Three proposed lower bounds for masses 1, 1 and 1 and charges −1, −1 and 8

In the 3D continuum (ħ = 1), three particles with masses 1, 1 and 1 and charges −1, −1 and 8 have
H = p₁²/2 + p₂²/2 + p₃²/2 + 1/r₁₂ − 8/r₁₃ − 8/r₂₃.
E is the bottom of the spectrum at zero total momentum, with no exchange symmetry imposed.
Test these claims.
(a) With reduced masses the bare state is exp(−4r₁₃ − 4r₂₃), where ⟨r₁₂⟩ = 35/64. Bazley's projection gives E ≥ −32 + min(1/(35/64), 12).
(b) With reduced masses 1/2 and 1/2, the cross term p₁·p₂ vanishes for s orbitals and the repulsion is positive, so E ≥ −16 − 16.
(c) p₃² = (p₁ + p₂)² ≤ 2p₁² + 2p₂² decouples the particles, with masses 1/3 and 1/3. Dropping the repulsion, E ≥ −(1/3)·8²/2 − (1/3)·8²/2.

Final and intermediate bounds are rounded outwards (lower ones down, upper ones up), with their coefficients rounded in the safe direction. The gap comes from the printed bounds.

1. A trial state. Any state's mean energy bounds E from above. Put r₁₂ = x + y, r₁₃ = x + z, r₂₃ = y + z, with volume r₁₂r₁₃r₂₃ dx dy dz. For the weight exp(−αx − βy − γz), let Π = αβγ. In units of 1/Π³, the overlap (the integral of 1) is 2(α + β + γ)(αβ + αγ + βγ) − 4Π, and the integral of 1/r₁₂ is 2α²β² + (α + β + γ)Π. By parts, ψ = e^(−F) has ⟨p²⟩ = ⟨∇²F⟩/2. Between two exponentials with exponents a, b and a′, b′ at a particle, its p² gives (a + b)(a′ + b′) − (ab′ + a′b)(1 − cos θ), with θ the angle there, and the integral of 1 − cos θ₁ is 4α²(β + γ). Take ψ = φ + χ, with φ = exp(−r₁₂ − 2r₁₃ − 4r₂₃) and χ = exp(−r₁₂ − 4r₁₃ − 2r₂₃).
φ² has (α, β, γ) = (6, 10, 12), Π = 720 and overlap 2·28·252 − 4·720 = 11232. 1/r₁₂ gives 2·60² + 20160 = 27360, 1/r₁₃ gives 2·72² + 20160 = 30528 and 1/r₂₃ gives 2·120² + 20160 = 48960.
Then p₁² gives 27360 + 2·30528 = 88416, p₂² gives 27360 + 4·48960 = 223200 and p₃² gives 2·30528 + 4·48960 = 256896. The kinetic energy is (1/2)·88416 + (1/2)·223200 + (1/2)·256896 = 284256 and the net attraction is −27360 + 8·30528 + 8·48960 = 608544.
φχ has (α, β, γ) = (8, 8, 12), Π = 768 and overlap 2·28·256 − 4·768 = 11264. 1/r₁₂ gives 2·64² + 21504 = 29696, 1/r₁₃ gives 2·96² + 21504 = 39936 and 1/r₂₃ gives 2·96² + 21504 = 39936. The three 1 − cos θ give 5120, 5120 and 9216.
Then p₁² gives 15·11264 − 6·5120 = 138240, p₂² gives 15·11264 − 6·5120 = 138240 and p₃² gives 36·11264 − 20·9216 = 221184. The kinetic energy is (1/2)·138240 + (1/2)·138240 + (1/2)·221184 = 248832 and the net attraction is −29696 + 8·39936 + 8·39936 = 609280.
χ² mirrors φ², so φχ counts with the relative weight (15/16)³ ≈ 0.82397461. The sums are about 20513.25 for the norm, 489287.25 for the kinetic energy and 1110575.3 for the attraction.
Multiplying the exponents by λ gives ⟨H⟩ ≤ 23.8523λ² − 54.1394λ. At λ ≈ 1.135, E ≤ −54.1394²/(4·23.8523) ≤ −30.721.

2. A bound that holds. Dropping p₃²/2 leaves the masses 1 and 1 around a fixed centre. Without 1/r₁₂ the ground state is exp(−8r₁₃ − 8r₂₃), at −32 − 32 = −64, and the next level is 24 higher. The bare ground state has ⟨r₁₂⟩ = 35/(16·8) = 35/128, so by Cauchy–Schwarz 1/r₁₂ is at least 1/(35/128) times its projector. That lifts this one state and leaves the next level where it is.
E ≥ −64 + min(1/(35/128), 24) = −2112/35 ≥ −60.343.

3. The claims.
(a) comes to −30.172 (rounded down), and is false: the trial state lies at least 0.549 below it. That state isn't an eigenfunction without repulsion. The term p₁·p₂ takes both signs, and a correlated state can make it negative.
(b) comes to −32, which the bounds here don't decide. The argument fails. The term p₁·p₂ takes both signs, and a correlated state can make it negative.
(c) comes to −21.334 (rounded down), and is false: the trial state lies at least 9.387 below it. That raises the kinetic energy, where a lower bound has to lower it.

Result: −60.343 ≤ E ≤ −30.721. The gap is 96.4% of the trial state's total binding, 30.721.